Zero-range trimers of two identical ¹⁷⁴Yb bosons and one ⁸⁷Sr atom

Two identical ¹⁷⁴Yb bosons and one ⁸⁷Sr atom are at rest in the continuum, with orbital angular momentum L = 0. Units are such that ħ²/2m = 1/2 and 1. The ¹⁷⁴Yb–⁸⁷Sr and ¹⁷⁴Yb–¹⁷⁴Yb pairs have zero-range s-wave forces, which act only while the third particle's wave number q is below Λ = 1. The scattering length is a₁ = −30, −200, −3000, ∞, 5000, 200 or 40 for the first, with a₂ = ∞. Enclose the trimers' energies E = −B.

Bounds and ranges are rounded outwards (lower ends down, upper ends up), with λ and each entry of Schur's maximum rounded up. Percentage excesses and successive ratios come from the printed bounds.

Counting levels. Below the dimer threshold, the number of levels under −B equals the number of eigenvalues above 1 of the Skorniakov–Ter-Martirosian kernel K(q, q′) on 0 < q < Λ (Birman–Schwinger). With k = ħ²/2m, a pair ij and its spectator l have kinetic energy κp² + νq², where κ = kᵢ + kⱼ and ν = kₗ + kᵢkⱼ/κ, and d(q) is the pair's inverse scattering amplitude. Passing a particle k from a pair κ to a pair κ′ contributes w/(π sin φ) times the Legendre function Q₀(z) = artanh(1/z), where sin φ = k/√(κκ′) and w counts the exchanges:
¹⁷⁴Yb–⁸⁷Sr has κ = 3/2 and ν = 5/6, so d₁(q) = √((5/9)q² + (2/3)B) − 1/a₁;
¹⁷⁴Yb–¹⁷⁴Yb has κ = 1 and ν = 5/4, so d₂(q) = √((5/4)q² + B) − 1/a₂;
w = 1 and sin φ ≈ 0.6667 give K₁₁ ≈ 0.4775 Q₀[((3/2)q² + (3/2)q′² + B)/(2qq′)]/√(d₁(q) d₁(q′));
w = √2 and sin φ ≈ 0.4082 give K₁₂ ≈ 1.103 Q₀[(q² + (3/2)q′² + B)/(qq′)]/√(d₁(q) d₂(q′)).
K is symmetric, and its other blocks vanish. These decimals are rounded, and everything is calculated from the unrounded κ, ν and sin φ.

Scale invariance. At B = 1/a = 0 and without the cut-off, each block multiplies q^(is − 1/2) by 2w sinh(φs)/[s sin 2φ cosh(πs/2)], with q measured in units of √κ. At s = 0 these form the matrix [1.4685, 1.5958; 1.5958, 0], whose top eigenvalue is at most λ = 2.491. It falls to 1 at s₀ ∈ [1.03498, 1.03499], so when every a is infinite there is an Efimov tower, with energy ratios tending to exp(2π/s₀) ≈ 433.0. Since Q₀ is positive and falls as B grows, Schur's test rules out levels below −B if d(q) ≥ λq√(ν/κ) for all q < Λ. Take a₁ = −200. The worst q is Λ, so B ≤ max of κ(λΛ√(ν/κ) + 1/a)² − νΛ², that is of 4.31 and 6.51.

Sharper tests. A trace of K² or K⁴ below 1 also excludes levels. For two-sided bounds, K is interpolated at n Gauss points on each of about 6 panels (more at shallower depths). Analyticity bounds the error in the Hilbert–Schmidt norm by a δ ∝ 3⁻ⁿ, and no eigenvalue moves by more. For the lowest level:
test | B ≥ | B ≤ | its excess over the best lower bound | time
Schur's test | – | 6.51 | 14742% | <0.01 s
tr K² < 1 | – | 0.0632 | 44% | 0.06 s
tr K⁴ < 1 | – | 0.045247 | 3.2% | 0.07 s
n = 7, δ ≈ 0.059 | 0.022 | 0.061 | 39% | 0.1 s
n = 10, δ ≈ 0.0022 | 0.0433 | 0.0444 | 1.2% | 0.09 s
n = 14, δ ≈ 2.7×10⁻⁵ | 0.043855 | 0.043869 | 0.016% | 0.1 s
n = 19, δ ≈ 1.1×10⁻⁷ | 0.04386199 | 0.04386215 | 0.00036% | 0.2 s
At that level K's largest eigenvalues in size are about 1.000, −0.411, 0.197, −0.074 and 0.040; all but the 1 are slack in the traces. The leading eigenvector is 71% ¹⁷⁴Yb–⁸⁷Sr and 29% ¹⁷⁴Yb–¹⁷⁴Yb. As the depth below threshold shrinks, the three highest eigenvalues rise (uncertified; the trace runs over all, unrounded):
depth | first | second | third | tr K²
4 | 0.0549 | 0.00032 | 2.9×10⁻⁶ | 0.003518
0.4 | 0.4263 | 0.0286 | 0.00233 | 0.2135
0.04 | 1.022 | 0.2076 | 0.0429 | 1.271
0.004 | 1.456 | 0.5005 | 0.1616 | 2.803
0.0004 | 1.707 | 0.7829 | 0.3277 | 4.289
4×10⁻⁶ | 1.871 | 1.086 | 0.5954 | 6.175
4×10⁻⁸ | 1.883 | 1.128 | 0.6639 | 6.651

The spectrum, with n = 19 (14 for the last column) and up to five levels. Depths are measured from the threshold.
a₁ | threshold B | depths of the levels | any other is shallower than
−30 | 0 | [0.03418, 0.03419] | 8×10⁻¹⁰
−200 | 0 | [0.04386, 0.04387]; [3.108×10⁻⁵, 3.109×10⁻⁵] | 8×10⁻¹⁰
−3000 | 0 | [0.04557, 0.04558]; [9.684×10⁻⁵, 9.686×10⁻⁵]; [3.225×10⁻⁸, 3.226×10⁻⁸] | 8×10⁻¹⁰
∞ | 0 | [0.045701, 0.045702]; [0.00010295, 0.00010296]; [2.3773×10⁻⁷, 2.3774×10⁻⁷] | 8×10⁻¹⁰
5000 | 6.000×10⁻⁸ | [0.04577, 0.04578]; [0.0001066, 0.0001067]; [3.932×10⁻⁷, 3.933×10⁻⁷] | 8×10⁻¹⁰
200 | 3.750×10⁻⁵ | [0.04754, 0.04755]; [0.0001810, 0.0001811] | 4×10⁻⁹
40 | 0.0009375 | [0.05456, 0.05457]; [0.0002664, 0.0002665] | 9×10⁻⁸
At a = ∞ successive ratios lie in [443.8, 444.0] and [433.0, 433.1], against the limit of about 433.0.